A band-filling lower bound for the Kondo lattice model on the honeycomb lattice at n = 1/3

Spin-½ electrons move on an infinite two-dimensional lattice with sites A and B in each cell. Each site i also has a localized spin ½, labelled i′. Each cell's bonds, with the far end's cell offset in brackets, are A–B, B–A(1,0), B–A(0,1). Each site has three bonds.

  H = −Σ_bonds t T_ij + Σ_sites J_K S_i·S_i′,

with T_ij = Σ_σ (c†_iσ c_jσ + h.c.), n_i = n_i↑ + n_i↓ and S_i the spin at i. Here t = 1 and J_K = 1.5. There are n = 1/3 electrons per site, or 2/3 per cell, and e is the ground-state energy per site. How well does Pauli's principle for composite fermions bound e?

Bounds are rounded outwards (lower ones down, upper ones up). Gaps and percentages come from the printed numbers.

All sites are equivalent, so a ground state averaged over lattice symmetries and spin rotations has ⟨n_iσ⟩ = 1/6. Let F_i = (S_i′·σ)c_i, with σ the Pauli matrices, and y = S_i·S_i′. Summed over spin, c†F = 2y and F†F = (3/4)n_i − 2y. The mean anticommutators are 1 for c and 3/4 − 2⟨y⟩ for F, with no cross term, and ⟨y⟩ ≥ −1/4 makes the latter at most 5/4. For any μ and λ, H − (μ − 3λ/4)N is a quadratic form in (c, F), and each level ε of the hopping matrix gives it the block [[ε − μ, 0.375 + λ/2], [0.375 + λ/2, λ]]. Since 0 ≤ A†A ≤ {A, A†} for any sum A of these operators, the matching block of occupations lies between 0 and diag(1, 5/4). Its least energy f is the sum of the negative eigenvalues of that diagonal matrix times the form's block. They solve E² − τE + D = 0, with τ the product's trace and D its determinant. With both spins,
  e ≥ (1/3)μ − 0.25λ + 2 avg f(ε),
where avg is the mean over the levels.

At wave vector k the levels solve ε² − 3 − 2 cos k₁ − 2 cos k₂ − 2 cos(k₁ − k₂) = 0. Let w sum the products of t over the walks of j steps from A to each site. By j:
    1: 1 on B(−1,0), B(0,−1), B. Σw² = 3.
    2: 3 on A; 1 on A(−1,0), A(−1,1), A(0,−1), A(0,1), A(1,−1), A(1,0). Σw² = 15.
    3: 5 on B(−1,0), B(0,−1), B; 2 on B(−1,−1), B(−1,1), B(1,−1); 1 on B(−2,0), B(−2,1), B(0,−2), B(0,1), B(1,−2), B(1,0). Σw² = 93.
    4: 15 on A; 8 on A(−1,0), A(−1,1), A(0,−1), A(0,1), A(1,−1), A(1,0); 2 on A(−2,1), A(−1,−1), A(−1,2), A(1,−2), A(1,1), A(2,−1); 1 on A(−2,0), A(−2,2), A(0,−2), A(0,2), A(2,−2), A(2,0). Σw² = 639.
    5: 31 on 3 sites; 18 on 3 sites; 11 on 6 sites; 3 on 6 sites; 2 on 3 sites; 1 on 6 sites. Σw² = 4653.
    6: 93 on A; 60 on 6 sites; 24 on 6 sites; 15 on 6 sites; 3 on 12 sites; 1 on 6 sites. Σw² = 35169.
The moment M_j = avg ε^j is (−1)^j w at the start, and M_2j = Σw². So M_2 = 3, M_4 = 15, M_6 = 93 and M_8 = 639, and odd ones vanish.

A site's |t| add up to 3, so x = ε/3 lies in [−1, 1], and any polynomial p(x) ≤ f there gives a bound. It suffices that p ≤ 0, p ≤ τ and p² − τp + D ≥ 0, which exact root isolation confirms. The mean of x^j is M_j/3^j.
  μ = −2.8, λ = 0: τ = ε + 2.8, D = −45/256, p = −0.247x² + 0.2x − 0.085, and −14/15 + 2(−0.085 − 0.247 × 1/3) gives e ≥ −1.2680.
  μ = −2.2, λ = 0.1: τ = ε + 2.325, D = 0.125ε + 63/1280, p = −0.311x⁴ + 0.491x³ − 0.223x² + 0.023x − 0.001, and −91/120 + 2(−0.001 − 0.223 × 1/3 − 0.311 × 5/27) gives e ≥ −1.0242.
For the last, with each entry rounded from its exact value:
ε | τ | D | roots | f | p
−3 | −0.675 | −0.326 | −1.001, 0.326 | −1.001 | −1.049
−2.25 | 0.075 | −0.232 | −0.446, 0.521 | −0.446 | −0.449
−1.5 | 0.825 | −0.138 | −0.143, 0.968 | −0.143 | −0.149
−0.75 | 1.575 | −0.045 | −0.028, 1.603 | −0.028 | −0.030
0 | 2.325 | 0.049 | 0.021, 2.304 | 0 | −0.001
0.75 | 3.075 | 0.143 | 0.047, 3.028 | 0 | −0.003
1.5 | 3.825 | 0.237 | 0.063, 3.762 | 0 | −0.003
2.25 | 4.575 | 0.330 | 0.073, 4.502 | 0 | −0.0004
3 | 5.325 | 0.424 | 0.081, 5.244 | 0 | −0.021

Upper bounds come from trial states. Uncorrelated sites, filled at random so as to minimize just the on-site terms, have energy −0.375. A Fermi sea among frozen local spins (a net spin of 0.07 per site) gives e ≤ −0.8438. Separate strips holding 5/6 of the bonds, in matrix-product states of bond dimension 120, give e ≤ −0.8867. A gap is the distance from a lower bound to −0.8867, relative to the energy −0.375 + 0.8867 = 0.5117 gained over the uncorrelated sites.

Higher degrees use longer walks:
highest degree allowed | μ | λ | lower bound | gap | seconds
2 | −2.8 | 0 | −1.2680 | 75% | 0.1
4 | −2.2 | 0.1 | −1.0242 | 27% | <0.1
6 | −2.2 | 0.1 | −1.0226 | 27% | 0.1
8 | −2.21 | 0.12 | −1.0161 | 25% | 0.1
12 | −2.22 | 0.13 | −1.0150 | 25% | 0.2
16 | −2.22 | 0.13 | −1.0140 | 25% | 0.3
24 | −2.23 | 0.14 | −1.0133 | 25% | 0.5

Bounding the two parts of H separately gives −0.8164 for the free band (at degree 24) and −0.375 for the on-site term, or −1.1914 together, a gap of 60%. The table's last row closes 58% of that. With λ = 0, which leaves out the identity for F†F, degree 24 gives −1.0792 in place of −1.0133.

Anderson's bound instead spreads one cell of H − μN over equivalent terms of an operator h on the sites A00 B00 A01 A10, numbered from 1, and takes its lowest level over all particle numbers. Sites are named by position, so B10 is site B of cell (1,0). The best weights, at μ = −2.65, round to
  h = −3(T_12 + T_23 + T_24)/3 + 1.78(S_1·S_1′ + S_3·S_3′ + S_4·S_4′)/3 + 1.22 S_2·S_2′ + 2.4(n_1 + n_3 + n_4)/3 + 2.9 n_2.
With 0, 1, 2, … electrons the lowest levels are about 0.00, −0.536, −0.533, −0.24, 0.43, 1.55, 2.79, 5.99, 10.60. The proved minimum gives e ≥ [−0.5359 − 2.65 × 2/3]/2 ≥ −1.1513. A separate certificate, not shown, has less rounded coefficients, and its own minimum over all particle numbers gives −1.1509.
Below, n varies, and new upper bounds are from mean-field states.
n | separate parts | degree 24 | cluster | upper bound
1/4 | −0.9269 | −0.8007 | −0.9271 | −0.6692
1/3 | −1.1914 | −1.0133 | −1.1509 | −0.8867
1/2 | −1.6618 | −1.3726 | −1.5720 | −1.1269
3/4 | −2.2485 | −1.7575 | −1.8437 | −1.4439
1 | −2.7011 | −1.9495 | −1.9215 | −1.6310
The cluster beats the degree-24 bound at n = 1.

Result: −1.0133 ≤ e ≤ −0.8867, a gap of 25%. The lower bound comes from band filling at degree 24, by a separate certificate that is not shown. The best mean-field energy found, −0.8438, is too high by 0.0429 to 0.1695.